A three-state model of the B1–C2 π bond order in BH₂CHCHCHCH₂, bounded by hand

C₄H₇B is the planar all-trans zigzag BH₂–CH–CH–CH–CH₂, numbered 1 to 5 in that order. Its chain bonds lie in the yz plane at ±30° to +y, with the even atoms towards +z, and all its angles are 120°. It has B1–C2 = 1.54, C2–C3 = 1.37, C3–C4 = 1.46, C4–C5 = 1.35, B–H = 1.19 and C–H = 1.09 Å. Take the Coulomb Hamiltonian Ĥ of 4 π electrons (32 more are frozen) in 5 orbitals: π₁² π₂² of Hartree–Fock (RHF) in cc-pVDZ, and the 3 virtual π combinations closest to the STO-3G space. A is the B1–C2 π bond order, ½(u†v + v†u) summed over spin, for their atomic p_x orbitals u and v. Atomic orbitals are the valence STO-3G functions, projected on the active orbitals and Löwdin-orthogonalized.

Keep only the RHF determinant Φ and the normalized parts π₂² → π₃² of ĤΦ and π₂ → π₃ of AΦ. In that order, rounding defines a finite model. With rows separated by semicolons, the energy above Φ's, in 0.01 Eh, is
H = [0, 6, 0; 6, 57, 2; 0, 2, 31],
and A = 0.3965 + 0.01B, with
B = [0, 0, 31; 0, 12, 31; 31, 31, 6].
Enclose ⟨B⟩ in the lowest eigenvector ψ of H, whose eigenvalue is E₀. Bounds are rounded outwards.

The bounds on s² and 2sΔ, and the second proof's energy U, are rounded up before they are used. Widths and the percentage come from the printed numbers.

Without its first row and column, H has Gershgorin discs that start at 57 − 2 = 55 and 31 − 2 = 29. By interlacing, its second eigenvalue is at least β = 29. The discs of B give −56 ≤ B ≤ 68. A trial vector with mean energy U and variance σ² is within an angle of ψ whose sine s obeys s² ≤ σ²/(σ² + (β − U)²). If B has mean b and variance Δ² in it, splitting ψ along and across it gives b − 2sΔ − s²(b + 56) ≤ ⟨B⟩ ≤ b + 2sΔ + s²(68 − b).

Φ itself has U = b = 0, σ² = 6² = 36 and Δ² = 31² = 961. So s² ≤ 36/(36 + 29²) ≈ 0.0411, 2sΔ ≤ 12.6, and ⟨B⟩ lies in [−15, 16].

First-order perturbation theory gives (1, −6/57, 0/31), and 20 times that rounds to v = (20, −2, 0). Then v·v = 404, Hv = (−12, 6, −4) and Bv = (0, −24, 558), so U = −252/404 ≈ −0.6237624, σ² = 196/404 − U² ≈ 0.096069, b = 48/404 ≈ 0.119 and Δ² = 311940/404 − b² ≈ 772.1. So s² ≤ 0.096069/(0.096069 + 29.624²) ≈ 0.000110, 2sΔ ≤ 0.583, and ⟨B⟩ lies in [−0.5, 0.8].

Correcting each entry but the first by its residual over H_ii − U gives (20, −2 − 4.8/57.6, 4/31.6), and 5 times that rounds to v = (100, −10, 1). Then v·v = 10101, Hv = (−60, 32, 11) and Bv = (31, −89, 2796), so U = −6309/10101 ≈ −0.6245916, σ² = 4745/10101 − U² ≈ 0.079641, b = 6786/10101 ≈ 0.672 and Δ² = 7826498/10101 − b² ≈ 774.4. So s² ≤ 0.079641/(0.079641 + 29.625²) ≈ 9.08×10⁻⁵, 2sΔ ≤ 0.531, and ⟨B⟩ lies in [0.1, 1.3].

Correcting each entry but the first by its residual over H_ii − U gives (100, −10 − 25.8/57.6, 1 − 11.6/31.6), and 5 times that rounds to v = (500, −52, 3). Then v·v = 252713, Hv = (−312, 42, −11) and Bv = (93, −531, 13906), so U = −158217/252713 ≈ −0.626073847, σ² = 99229/252713 − U² ≈ 0.00068645, b = 115830/252713 ≈ 0.458 and Δ² = 193667446/252713 − b² ≈ 766.1. So s² ≤ 0.00068645/(0.00068645 + 29.626²) ≈ 7.83×10⁻⁷, 2sΔ ≤ 0.0490, and ⟨B⟩ lies in [0.409, 0.508].

A second proof needs no gap. If H + λB − L is positive, its mean in ψ gives λ⟨B⟩ ≥ L − E₀ ≥ L − U, with U = −0.62607 from the last v. Each L is just under the lowest eigenvalue of H + λB, found numerically, at the best of 12 round λ of each sign. For λ = 0.001 and L = −0.62563 that matrix is [0.62563, 6, 0.031; 6, 57.63763, 2.031; 0.031, 2.031, 31.63163]. Eliminating from the last row up, exactly but shown rounded, leaves [0.6256, 5.99801; 5.99801, 57.507224], and finally 0.6256 − 5.99801²/57.507224 ≈ 7×10⁻⁶. All pivots are positive, so ⟨B⟩ ≥ (−0.62563 + 0.62607)/0.001 = 0.44.

For λ = −0.001 and L = −0.62662 that matrix is [0.62662, 6, −0.031; 6, 57.61462, 1.969; −0.031, 1.969, 31.62062]. Eliminating from the last row up, exactly but shown rounded, leaves [0.62659, 6.00193; 6.00193, 57.492011], and finally 0.62659 − 6.00193²/57.492011 ≈ 1×10⁻⁵. All pivots are positive, so ⟨B⟩ ≤ (−0.62662 + 0.62607)/(−0.001) = 0.55.

The two intervals are about equally wide. Together they put ⟨B⟩ in [0.44, 0.508], and this model's ⟨A⟩ in [0.4009, 0.40158]. Diagonalization (uncertified) gives E₀ = −0.62609, a second eigenvalue of 30.9 against β = 29, and ⟨B⟩ = 0.492, of whose size the width is 14%. With all ¹A′ states of these orbitals, ⟨A⟩ would be 0.373; the bounds cover neither the truncation nor the rounding.